Ground-state bootstrap of a star of double wells

On the whole of ℝ⁴, with ħ = 1, H = 0.25p_x² + 0.5p_y² + 0.5p_z² + 0.5p_w² + V and
  V = −(x² + y² + z² + w²) + (x⁴ + y⁴ + z⁴ + w⁴) + 0.1[(x − w)⁴ + (x − y)⁴ + (x − z)⁴] + 0.25(x + y + z + w).
Bound the ground energy E₀ on both sides.

Bounds, including derived ones, are rounded outwards (lower ones down, upper ones up). Widths, growth factors and percentages come from the printed numbers.

Expanded, V = 1.3x⁴ − 0.4x³y − 0.4x³z − 0.4x³w + 0.6x²y² + 0.6x²z² + 0.6x²w² − 0.4xy³ − 0.4xz³ − 0.4xw³ + 1.1y⁴ + 1.1z⁴ + 1.1w⁴ − x² − y² − z² − w² + 0.25x + 0.25y + 0.25z + 0.25w. The ground state is invariant under (z, w) → (w, z) and (y, z) → (z, y). The partial derivatives of V are
  V_x = 5.2x³ − 1.2x²y − 1.2x²z − 1.2x²w + 1.2xy² + 1.2xz² + 1.2xw² − 0.4y³ − 0.4z³ − 0.4w³ − 2x + 0.25
  V_y = −0.4x³ + 1.2x²y − 1.2xy² + 4.4y³ − 2y + 0.25
  V_z = −0.4x³ + 1.2x²z − 1.2xz² + 4.4z³ − 2z + 0.25
  V_w = −0.4x³ + 1.2x²w − 1.2xw² + 4.4w³ − 2w + 0.25
Stationarity, ⟨[H, O]⟩ = 0, gives
  O = xp_x: ⟨p_x²⟩ = 10.4⟨x⁴⟩ − 2.4⟨x³y⟩ − 2.4⟨x³z⟩ − 2.4⟨x³w⟩ + 2.4⟨x²y²⟩ + 2.4⟨x²z²⟩ + 2.4⟨x²w²⟩ − 0.8⟨xy³⟩ − 0.8⟨xz³⟩ − 0.8⟨xw³⟩ − 4⟨x²⟩ + 0.5⟨x⟩
  O = yp_y: ⟨p_y²⟩ = −0.4⟨x³y⟩ + 1.2⟨x²y²⟩ − 1.2⟨xy³⟩ + 4.4⟨y⁴⟩ − 2⟨y²⟩ + 0.25⟨y⟩
  O = p_x: 5.2⟨x³⟩ − 1.2⟨x²y⟩ − 1.2⟨x²z⟩ − 1.2⟨x²w⟩ + 1.2⟨xy²⟩ + 1.2⟨xz²⟩ + 1.2⟨xw²⟩ − 0.4⟨y³⟩ − 0.4⟨z³⟩ − 0.4⟨w³⟩ − 2⟨x⟩ + 0.25 = 0
  O = p_y: −0.4⟨x³⟩ + 1.2⟨x²y⟩ − 1.2⟨xy²⟩ + 4.4⟨y³⟩ − 2⟨y⟩ + 0.25 = 0
  O = 2xp_y − yp_x: −0.8⟨x⁴⟩ − 2.8⟨x³y⟩ − 1.2⟨x²y²⟩ + 1.2⟨x²yz⟩ + 1.2⟨x²yw⟩ + 7.6⟨xy³⟩ − 1.2⟨xyz²⟩ − 1.2⟨xyw²⟩ + 0.4⟨y⁴⟩ + 0.4⟨yz³⟩ + 0.4⟨yw³⟩ − 2⟨xy⟩ + 0.5⟨x⟩ − 0.25⟨y⟩ = 0
  O = 2xp_z − zp_x: −0.8⟨x⁴⟩ − 2.8⟨x³z⟩ + 1.2⟨x²yz⟩ − 1.2⟨x²z²⟩ + 1.2⟨x²zw⟩ − 1.2⟨xy²z⟩ + 7.6⟨xz³⟩ − 1.2⟨xzw²⟩ + 0.4⟨y³z⟩ + 0.4⟨z⁴⟩ + 0.4⟨zw³⟩ − 2⟨xz⟩ + 0.5⟨x⟩ − 0.25⟨z⟩ = 0
So E₀ = ⟨ε⟩, with ε = 3.9x⁴ − 1.2x³y − 1.2x³z − 1.2x³w + 1.8x²y² + 1.8x²z² + 1.8x²w² − 1.2xy³ − 1.2xz³ − 1.2xw³ + 3.3y⁴ + 3.3z⁴ + 3.3w⁴ − 2x² − 2y² − 2z² − 2w² + 0.375x + 0.375y + 0.375z + 0.375w.

Every state has ⟨O†O⟩ ≥ 0, and the ground state also has ⟨O†[H, O]⟩ ≥ 0, as O cannot lower its energy. For O = ∂_x + W, with a polynomial W, these are ⟨P⟩ ≥ 0 and ⟨N⟩ ≥ 0, where
  P = 2xV_x + W² − W_x, N = ½V_xx − 2WV_x + 0.25W_x² + 0.5W_y² + 0.5W_z² + 0.5W_w², and likewise in the other variables, with their own ⟨p²⟩ from above as the first term of P.

From below:
  O = ∂_x + 0.5 + 1.6x − 0.2y − 0.2z − 0.2w − 0.5x² + 0.1xy + 0.1xz + 0.1xw − 0.2y² − 0.2z² − 0.2w²: P₁ = 10.65x⁴ − 2.5x³y − 2.5x³z − 2.5x³w + 2.61x²y² + 0.02x²yz + 0.02x²yw + 2.61x²z² + 0.02x²zw + 2.61x²w² − 0.84xy³ − 0.04xy²z − 0.04xy²w − 0.04xyz² − 0.04xyw² − 0.84xz³ − 0.04xz²w − 0.04xzw² − 0.84xw³ + 0.04y⁴ + 0.08y²z² + 0.08y²w² + 0.04z⁴ + 0.08z²w² + 0.04w⁴ − 1.6x³ + 0.52x²y + 0.52x²z + 0.52x²w − 0.68xy² − 0.08xyz − 0.08xyw − 0.68xz² − 0.08xzw − 0.68xw² + 0.08y³ + 0.08y²z + 0.08y²w + 0.08yz² + 0.08yw² + 0.08z³ + 0.08z²w + 0.08zw² + 0.08w³ − 1.94x² − 0.54xy − 0.54xz − 0.54xw − 0.16y² + 0.08yz + 0.08yw − 0.16z² + 0.08zw − 0.16w² + 3.1x − 0.3y − 0.3z − 0.3w − 1.35
  O = ∂_y + 0.2 − 0.2x + 0.9y − 0.1x² − 0.3y²: P₂ = 0.01x⁴ − 0.4x³y + 1.26x²y² − 1.2xy³ + 4.49y⁴ + 0.04x³ − 0.18x²y + 0.12xy² − 0.54y³ − 0.36xy − 1.31y² − 0.08x + 1.21y − 0.86
  O = ∂_z + 0.2 − 0.2x + 0.9z − 0.1x² − 0.3z²: P₃ = 0.01x⁴ − 0.4x³z + 1.26x²z² − 1.2xz³ + 4.49z⁴ + 0.04x³ − 0.18x²z + 0.12xz² − 0.54z³ − 0.36xz − 1.31z² − 0.08x + 1.21z − 0.86
  O = ∂_w + 0.2 − 0.2x + 0.9w − 0.1x² − 0.3w²: P₄ = 0.01x⁴ − 0.4x³w + 1.26x²w² − 1.2xw³ + 4.49w⁴ + 0.04x³ − 0.18x²w + 0.12xw² − 0.54w³ − 0.36xw − 1.31w² − 0.08x + 1.21w − 0.86
  ε − 0.25P₁ − 0.5P₂ − 0.5P₃ − 0.5P₄ = 1.2225x⁴ − 0.375x³y − 0.375x³z − 0.375x³w + 0.5175x²y² − 0.005x²yz − 0.005x²yw + 0.5175x²z² − 0.005x²zw + 0.5175x²w² − 0.39xy³ + 0.01xy²z + 0.01xy²w + 0.01xyz² + 0.01xyw² − 0.39xz³ + 0.01xz²w + 0.01xzw² − 0.39xw³ + 1.045y⁴ − 0.02y²z² − 0.02y²w² + 1.045z⁴ − 0.02z²w² + 1.045w⁴ + 0.34x³ − 0.04x²y − 0.04x²z − 0.04x²w + 0.11xy² + 0.02xyz + 0.02xyw + 0.11xz² + 0.02xzw + 0.11xw² + 0.25y³ − 0.02y²z − 0.02y²w − 0.02yz² − 0.02yw² + 0.25z³ − 0.02z²w − 0.02zw² + 0.25w³ − 1.515x² + 0.315xy + 0.315xz + 0.315xw − 1.305y² − 0.02yz − 0.02yw − 1.305z² − 0.02zw − 1.305w² − 0.28x − 0.155y − 0.155z − 0.155w + 1.6275
This is 0.04 plus a sum of squares, whose exact Gram matrix has size 12.
Hence E₀ ≥ 0.04.

From above:
  O = ∂_x + 3.5x − 0.1y − 0.1z − 0.1w: N₅ = −36.4x⁴ + 9.44x³y + 9.44x³z + 9.44x³w − 8.64x²y² − 0.48x²yz − 0.48x²yw − 8.64x²z² − 0.48x²zw − 8.64x²w² + 3.04xy³ + 0.24xy²z + 0.24xy²w + 0.24xyz² + 0.24xyw² + 3.04xz³ + 0.24xz²w + 0.24xzw² + 3.04xw³ − 0.08y⁴ − 0.08y³z − 0.08y³w − 0.08yz³ − 0.08yw³ − 0.08z⁴ − 0.08z³w − 0.08zw³ − 0.08w⁴ + 21.8x² − 1.6xy − 1.6xz − 1.6xw + 0.6y² + 0.6z² + 0.6w² − 1.75x + 0.05y + 0.05z + 0.05w + 2.0775
  O = ∂_y − 0.1x + 2.8y: N₆ = −0.08x⁴ + 2.48x³y − 6.96x²y² + 7.6xy³ − 24.64y⁴ + 0.6x² − 1.6xy + 17.8y² + 0.05x − 1.4y + 2.9225
  O = ∂_z − 0.1x + 2.8z: N₇ = −0.08x⁴ + 2.48x³z − 6.96x²z² + 7.6xz³ − 24.64z⁴ + 0.6x² − 1.6xz + 17.8z² + 0.05x − 1.4z + 2.9225
  O = ∂_w − 0.1x + 2.8w: N₈ = −0.08x⁴ + 2.48x³w − 6.96x²w² + 7.6xw³ − 24.64w⁴ + 0.6x² − 1.6xw + 17.8w² + 0.05x − 1.4w + 2.9225
  −ε − 0.126N₅ − 0.153N₆ − 0.153N₇ − 0.153N₈ + 0.067V_x + 0.078V_y + 0.078V_z + 0.078V_w = 0.72312x⁴ − 0.36888x³y − 0.36888x³z − 0.36888x³w + 0.35352x²y² + 0.06048x²yz + 0.06048x²yw + 0.35352x²z² + 0.06048x²zw + 0.35352x²w² − 0.34584xy³ − 0.03024xy²z − 0.03024xy²w − 0.03024xyz² − 0.03024xyw² − 0.34584xz³ − 0.03024xz²w − 0.03024xzw² − 0.34584xw³ + 0.48y⁴ + 0.01008y³z + 0.01008y³w + 0.01008yz³ + 0.01008yw³ + 0.48z⁴ + 0.01008z³w + 0.01008zw³ + 0.48w⁴ + 0.2548x³ + 0.0132x²y + 0.0132x²z + 0.0132x²w − 0.0132xy² − 0.0132xz² − 0.0132xw² + 0.3164y³ + 0.3164z³ + 0.3164w³ − 1.0222x² + 0.4464xy + 0.4464xz + 0.4464xw − 0.799y² − 0.799z² − 0.799w² − 0.31145x − 0.3231y − 0.3231z − 0.3231w − 1.5279425
This is −2.85 plus a sum of squares, whose exact Gram matrix has size 15.
Hence E₀ ≤ 2.85.

Give weight 1 to x, y, z and w and weight 2 to each momentum. Both conditions, for all O up to a total weight, and stationarity, for products of two such O, form a semidefinite program in the moments. Its least and greatest ⟨H⟩ bound E₀, and its duals are checked exactly. The width between the bounds is relative to the zero-point energy, E₀ − min V ≈ 3.10.

constraints | free moments | lower | upper | width | seconds
⟨V⟩ with position moments only | 24 | −1.7360 | none | — | 0.04
weight 2, without ⟨O†[H, O]⟩ ≥ 0 | 21 | 0.24 | none | — | 0.07
weight 2 (19 operators) | 32 | 0.24 | 2.64 | 0.77 | 0.1
weight 3 (55 operators) | 107 | 1.337 | 1.58 | 0.078 | 2
weight 4 (140 operators) | 246 | 1.36324 | 1.3710 | 0.0025 | 49

Trial states give E₀ ≤ 1.397 (Hartree product) and E₀ ≤ 1.36345 (15 oscillator states a variable). The bootstrap's upper bound passes the first at weight 4.

With constraints left out at weight 3, each bound's distance from the opposite end of the best interval, [1.36324, 1.36345], grows by the factor in brackets:

restriction | lower | upper
momenta appear in no product | 1.317 (×1.8) | 2.61 (×5.8)
no O above weight 2 mixes variables | 1.24 (×4.7) | 1.63 (×1.2)
⟨O†O⟩ only without momenta | −1.02 (×90) | 2.62 (×5.8)
⟨O†O⟩ only to weight 2 | 0.24 (×42) | 2.63 (×5.8)
no O of weight 3 acts on x | 1.09 (×10) | 1.82 (×2.1)

The same constraints bound other means. The further columns are uncertified.

mean of | certified at weight 3 | a loose optimum at weight 2, without ⟨O†[H, O]⟩ ≥ 0 | Hartree product state
x | [−0.294, −0.193] | −0.085 | −0.24
y | [−0.26, −0.14] | −0.056 | −0.19
x² | [0.271, 0.325] | 0.34 | 0.28
y² | [0.350, 0.408] | 0.57 | 0.37
xy | [0.057, 0.117] | 0.086 | 0.045
zw | [0.013, 0.087] | 0.035 | 0.035
x⁴ | [0.197, 0.246] | 0.15 | 0.19
p_x² | [1.13, 1.29] | 0.82 | 1.20

The covariance of x and y is in [−0.02, 0.09], which leaves its sign open. O = z − w + 0.06xz − 0.06xw + 0.01yz − 0.01yw + 0.13z² − 0.13w² − 0.05x²z + 0.05x²w has zero mean, ⟨O[H, O]⟩ ≤ 0.905 and ⟨O²⟩ ≥ 0.5237, so E₁ − E₀ ≤ 1.729 (diagonalization gives 0.937). A Gaussian with variances 0.21, 0.31, 0.31 and 0.31, centred at (−0.21, −0.16, −0.16, −0.16), gives E₀ ≤ 1.520, above the best upper bound by 5.1% of the zero-point energy.